Bound states of a network with five attractive vertices and three leads

The wires are AB, AF, CE, EF of length 1; AD, BC, BD, BE of length 2. Half-infinite leads start at A, B and F. A continuous ψ has the energy ∫ψ′² + Σαψ(vertex)², with α = −2 at B, C, D, E and F; α = 0 at A. Count the levels λ = −κ² below the continuum, and bound them.

Bounds on λ and κ are rounded outwards (lower ones down, upper ones up), and for the supersolution κ coth κℓ is rounded down and κ/sinh κℓ up. Percentages and factors come from the printed bounds, and are rounded up.

For given vertex values, named after the vertices, the least energy is approached with ψ linear on the wires and nearly constant on the leads:

5A²/2 + B²/2 − C²/2 − D² + E²/2 − 2AB − AD − 2AF − BC − BD − BE − 2CE − 2EF
= −(1/2)(C + B + 2E)² − (D + A/2 + B/2)² + (11/4)(A − 3B/11 − 4F/11)² + (23/22)(B + 11E/23 − 6F/23)² + (52/23)(E − 5F/13)² − (10/13)F².

With three negative squares, there are exactly three negative levels.

Cutting every wire at its midpoint lowers all levels, and forcing ψ = 0 at a vertex's neighbours raises the lowest. Either way, each attractive vertex is left at the centre of a star, whose κ solves one equation.

vertex | cut star | pinned star
B | κ[1 + tanh(κ/2) + 3 tanh(κ)] = 2, κ ≤ 0.657 | unbound: Σ1/ℓ = 5/2 ≥ 2
C | κ[tanh(κ/2) + tanh(κ)] = 2, κ ≤ 1.362 | κ[coth(κ) + coth(2κ)] = 2, κ ≥ 0.742
D | κ[2 tanh(κ)] = 2, κ ≤ 1.2 | κ[2 coth(2κ)] = 2, κ ≥ 0.957
E | κ[2 tanh(κ/2) + tanh(κ)] = 2, κ ≤ 1.107 | unbound: Σ1/ℓ = 5/2 ≥ 2
F | κ[1 + 2 tanh(κ/2)] = 2, κ ≤ 1.028 | unbound: Σ1/ℓ = 2 ≥ 2

So −1.86 ≤ λ₁ ≤ −0.915.

For given vertex values, the least energy plus κ²∫ψ² is a quadratic form. Its matrix Q has the diagonal α + κ×(leads) + Σκ coth κℓ and the off-diagonals −κ/sinh κℓ. At κ = 1.11, (κ coth κℓ, κ/sinh κℓ) is (1.380, 0.821) for ℓ = 1; (1.136, 0.244) for ℓ = 2. Rounded down and applied to (5, 7, 53, 11, 31, 16), Q gives

A: 5.006×5 − 0.821×(7 + 16) − 0.244×11 = 3.463
B: 3.898×7 − 0.821×5 − 0.244×(53 + 11 + 31) = 0.001
C: 0.516×53 − 0.244×7 − 0.821×31 = 0.189
D: 0.272×11 − 0.244×(5 + 7) = 0.064
E: 1.896×31 − 0.244×7 − 0.821×(53 + 16) = 0.419
F: 1.870×16 − 0.821×(5 + 31) = 0.364

Such a positive vector with no negative row (a supersolution) makes Q positive semidefinite, so λ₁ ≥ −1.2321. In general Q has one negative pivot for each level below −κ². Take the pivots from A to F.

At κ = 1.105 they are 4.99, 3.74, 0.493, 0.229, 0.434, 0.015, and at 1.104 the negative one is F's −0.023, so −1.2211 ≤ λ₁ ≤ −1.2188.
At κ = 0.982 they are 4.61, 3.19, 0.299, −0.012, 0.130, 1.41, and at 0.981 the negative ones are D's −0.014 and E's −0.031, so −0.9644 ≤ λ₂ ≤ −0.9623.
At κ = 0.422 they are 3.15, 1.02, −0.522, −1.04, 3.23, 0.00083, and at 0.421 the negative ones are C's −0.52, D's −1.0 and F's −0.0015, so −0.17809 ≤ λ₃ ≤ −0.17724.

Against those upper bounds, κ² of the deepest cut stars overstates the binding energies by at most 53%, 50% and a factor of 7.0, and the supersolution, with κ set just above the numerical ground state's, overstates the first by at most 1.1%.

With R the inverse of the zero-energy form's matrix, changing one α by −1/Rᵥᵥ makes that form singular, and a level passes through zero.

vertex | α | Rᵥᵥ | the count becomes
A | 0 | 1/4 | 4 for α < −4
B | −2 | 21/20 | 4 for α < −62/21 ≈ −2.95
C | −2 | −19/20 | 2 for α ≥ −18/19 ≈ −0.947
D | −2 | −11/20 | 2 for α ≥ −2/11 ≈ −0.182
E | −2 | 1/4 | 4 for α < −6
F | −2 | −13/10 | 2 for α ≥ −16/13 ≈ −1.23